Closed-form bounds for a 15-site piece of the square lattice in the Hubbard model

The sites, with one orbital each, lie on a square grid:

             1
             2   3
 4   5   6   7   8   9
10  11  12  13  14  15

The 20 nearest-neighbour bonds are 1–2–3, 4–5–6–7–8–9, 10–11–12–13–14–15, 2–7, 3–8, 4–10, 5–11, 6–12, 7–13, 8–14 and 9–15. The Hamiltonian is H = −t Σ hᵢⱼ + U Σ nᵢ↑nᵢ↓, where hᵢⱼ = Σσ (c†ᵢσ cⱼσ + h.c.) hops along a bond. Here t = 1 and U = 8, so energies are in units of t.

We bracket E₀, the lowest energy of this finite lattice model with 15 electrons, from the bond graph and its spectrum. Working figures are rounded, while bounds come from interval arithmetic.

Bounds are rounded outwards (lower ones down, upper ones up), and working figures to the nearest. Gaps and percentages come from the printed bounds, and a percentage after “at least” is rounded down.

The graph is bipartite, with the eight sites 1, 3, 5, 7, 9, 10, 12 and 14 on one sublattice and seven on the other, so by Lieb's theorem the ground state has spin 1/2. Its adjacency matrix A has one zero eigenvalue, and the others are ±x, where y = x² solves y⁷ − 20y⁶ + 140y⁵ − 427y⁴ + 585y³ − 330y² + 76y − 6 = 0. So x = 2.96650, 2.35730, 1.64008, 1.42304, 0.70662, 0.49352 and 0.43037. Dropping the repulsion gives E₀ ≥ −2Σx ≥ −20.035.

At half filling the repulsion equals 4Σ(nᵢ − 1)². Give each site all of its repulsion and half of each hop. Its d neighbours act as one orbital with hopping √d/2, so that star's lowest energy is 2 − √(4 + d). With one of degree 1, five of degree 2, seven of degree 3 and two of degree 4, E₀ ≥ −0.2361 − 5×0.4495 − 7×0.6458 − 2×0.8285 = −8.6612.

Langer and Mattis's bound splits H − 30 by spin, into two copies of Tσ + 2Σsᵢ(nᵢσ − ½), where Tσ is one spin's hopping and sᵢ = 2nᵢ,−σ − 1 = ±1 is conserved. With s the diagonal matrix of those signs, each is at least −½tr√(A² + 4 − 2(As + sA)). Changing sign on one sublattice reverses only the last term, so by concavity it can be dropped:
E₀ ≥ 30 − tr√(A² + 4) ≈ 30 − 2(3.5777 + 3.0914 + 2.5865 + 2.4546 + 2.1212 + 2.0600 + 2.0458) − 2 = −7.8744, and the certified bound is E₀ ≥ −7.875.

Counting closed walks avoids the eigenvalues. From tr A² = 40, Jensen's inequality gives E₀ ≥ 30 − 15√(8/3 + 4) ≥ −8.730. The graph has 20 bonds, 38 two-bond paths, 73 three-bond paths, 15 three-armed stars, six 4-cycles, 25 tailed 4-cycles and five 6-cycles, so tr A⁴ = 2×20 + 4×38 + 8×6 = 240 and tr A⁶ = 2×20 + 12×38 + 6×73 + 12×15 + 48×6 + 12×25 + 12×5 = 1762. The Gauss rule with these moments of y = x² has nodes at the roots of 200y² − 1683y + 1288, 0.851 and 7.564, with weights 10.943 and 4.057. It can only overestimate √(y + 4), whose fourth derivative is negative, so E₀ ≥ −7.899, which recovers 97% of the 0.855 that Jensen lost.

For upper bounds, let the two spins fill the negative levels of −A with opposite staggered potentials ±Δ. At Δ = 3.7, with ω = √(x² + Δ²), each eigenvalue ±x contributes −x²/ω to the hopping energy and Δ/ω to the total staggered moment.

x | eigenvalues | ω | x²/ω | Δ/ω
2.96650 | 2 | 4.74238 | 1.85563 | 0.78020
2.35730 | 2 | 4.38712 | 1.26663 | 0.84338
1.64008 | 2 | 4.04720 | 0.66462 | 0.91421
1.42304 | 2 | 3.96422 | 0.51083 | 0.93335
0.70662 | 2 | 3.76687 | 0.13255 | 0.98225
0.49352 | 2 | 3.73277 | 0.06525 | 0.99122
0.43037 | 2 | 3.72495 | 0.04972 | 0.99330
0.00000 | 1 | 3.70000 | 0.00000 | 1.00000

The hopping energy is −9.09046, and the moment per site is m = 0.925055. Each site's double occupancy is (1 − mᵢ²)/4, and uneven moments only lower the total, so this spin-density wave's repulsion is at most 30(1 − m²) ≈ 4.32820, and E₀ ≤ −4.762. A self-consistent unrestricted determinant reaches −4.774, with |n↑ − n↓| = 0.97 (1), 0.94 (3, 4, 9, 10, 15), 0.92 (5, 6, 11, 12, 13, 14), 0.91 (2) and 0.89 (7, 8) on the sites in brackets.

A product of singlets puts the two-electron ground state on 2–3, 4–10, 5–11, 6–12, 7–13, 8–14 and 9–15 (4 − √20 = −0.4721 each), and leaves one electron on site 1. The other 13 bonds average to zero, so E₀ ≤ −3.304.

With the unrestricted determinant, −7.875 ≤ E₀ ≤ −4.774, a gap of 65% of that state's binding energy from separate sites. A matrix-product state of bond dimension 200 reaches −5.819, so at least 33% of that gap is on the upper side. The ground state is also a trial state at any other U′, with energy E₀ + (U′ − 8)D, where D = Σ⟨nᵢ↑nᵢ↓⟩. Langer and Mattis's bound is −12.233 at U′ = 3.5 and −3.790 at U′ = 20, so (−3.790 + 5.819)/12 ≤ D ≤ (−5.819 + 12.233)/4.5. The mean double occupancy D/15 therefore lies between 0.011 and 0.096.